Frustrating spins 1/2 and 3/2 on an 8-site fragment of the honeycomb lattice

Sites 1, 2, 7, 8 have spin s = 3/2; sites 3, 4, 5, 6 have spin s = 1/2. H = Σ J Sᵢ·Sⱼ over 8 bonds:
J = 1 on 1–3, 2–4, 5–7, 6–8
J = −1 on 3–5, 4–6, 5–6
J = x on 1–2
As x rises from 0, bound the first point x* at which the ground state's total spin changes.

Bounds are rounded outwards (lower ones down, upper ones up), and the intercepts and slopes of the states' lines are rounded up. Percentages come from the printed bounds.

Write H = A + xB. For x ≤ 0, Lieb–Mattis applies to the sublattices {1,2,7,8} and {3,4,5,6}, of spins 4×3/2 = 6 and 4×1/2 = 2, so S = 4. Let E be the lowest energy with S = 4, and F that of the other 8 sectors. Certified diagonalization (<0.1 s) gives, at x = 0:
S | multiplets | energy ≥ | slope ⟨B⟩ ≤
0 | 46 | −5.151 | −2.120
1 | 120 | −5.186 | −2.345
2 | 152 | −5.237 | −2.480
3 | 140 | −5.287 | −1.086
4 | 100 | −5.336 | 1.679
5 | 56 | −3.555 | 1.915
6 | 24 | −1.691 | 2.119
7 | 7 | 0.249 | 2.251
The one sector left out has energy ≥ 2.249.

Split B into solvable pieces:
  S₁·S₂ ≥ −(3/2)×(3/2 + 1) = −3.75
So B ≥ −3.75. By Weyl, F ≥ −5.287 − 3.75x while E's state at x = 0 gives E ≤ −5.335 + 1.679x, so x* ≥ 0.048/5.429 ≥ 0.00884.

E and F are concave, so they lie above their chords and below their states' lines ⟨A⟩ + x⟨B⟩. The spin holds while one of E's lines is under F's chords, and has changed once one of F's lines is under E's chords. A coarse scan first finds the spin changed at x = 0.5, so start there.
x = 0.5: E ≥ −4.854 with line −4.742 − 0.222x, and F ≥ −6.78 (S = 2) with line −5.193 − 3.173x.
  −5.335 + 1.679x minus F's chord is −0.048 at 0 and 2.2845 at 0.5, so x* ≥ 0.5×0.048/2.3325 ≥ 0.010.
  S = 3's line from x = 0, −5.286 − 1.086x, minus E's chord is 0.05 at 0 and −0.975 at 0.5, so x* ≤ 0.5×0.05/1.025 ≤ 0.025.
x = 0.02: E ≥ −5.3025 with line −5.3354 + 1.6492x, and F ≥ −5.3105 (S = 3) with line −5.2845 − 1.2966x.
  −5.3354 + 1.6492x minus F's chord is −0.0484 at 0 and 0.008084 at 0.02, so x* ≥ 0.02×0.0484/0.056484 ≥ 0.01713.
  −5.2845 − 1.2966x minus E's chord is 0.0515 at 0 and −0.007932 at 0.02, so x* ≤ 0.02×0.0515/0.059432 ≤ 0.01734.
x = 0.0172: E ≥ −5.3071 with line −5.3355 + 1.6535x, and F ≥ −5.3069 (S = 3) with line −5.2849 − 1.2769x.
  [0, 0.0172] is safe: at worst, at 0.0172, −5.3070 < −5.3069.
  −5.3355 + 1.6535x minus F's chord is −0.0001598 at 0.0172 and 0.00807 at 0.02, so x* ≥ 0.0172 + 0.0028×0.0001598/0.0082298 ≥ 0.01725.
  −5.2849 − 1.2769x minus E's chord is 0.00023732 at 0.0172 and −0.007938 at 0.02, so x* ≤ 0.0172 + 0.0028×0.00023732/0.00817532 ≤ 0.01729.

So 0.01725 ≤ x* ≤ 0.01729. The width is 0.23% of the lower end, and Weyl's bound reached 51% of that end. To first order in x, S = 3 would cross at (−5.287 + 5.336)/(1.679 + 1.086) ≈ 0.0177. Classical spins start to cant near 0.0303. Further diagonalization finds a ground state with S = 3 at x = 0.0174; S = 2 at x = 0.5, 1, 1.5, 2, 3 and 5; S = 1 at x = 10.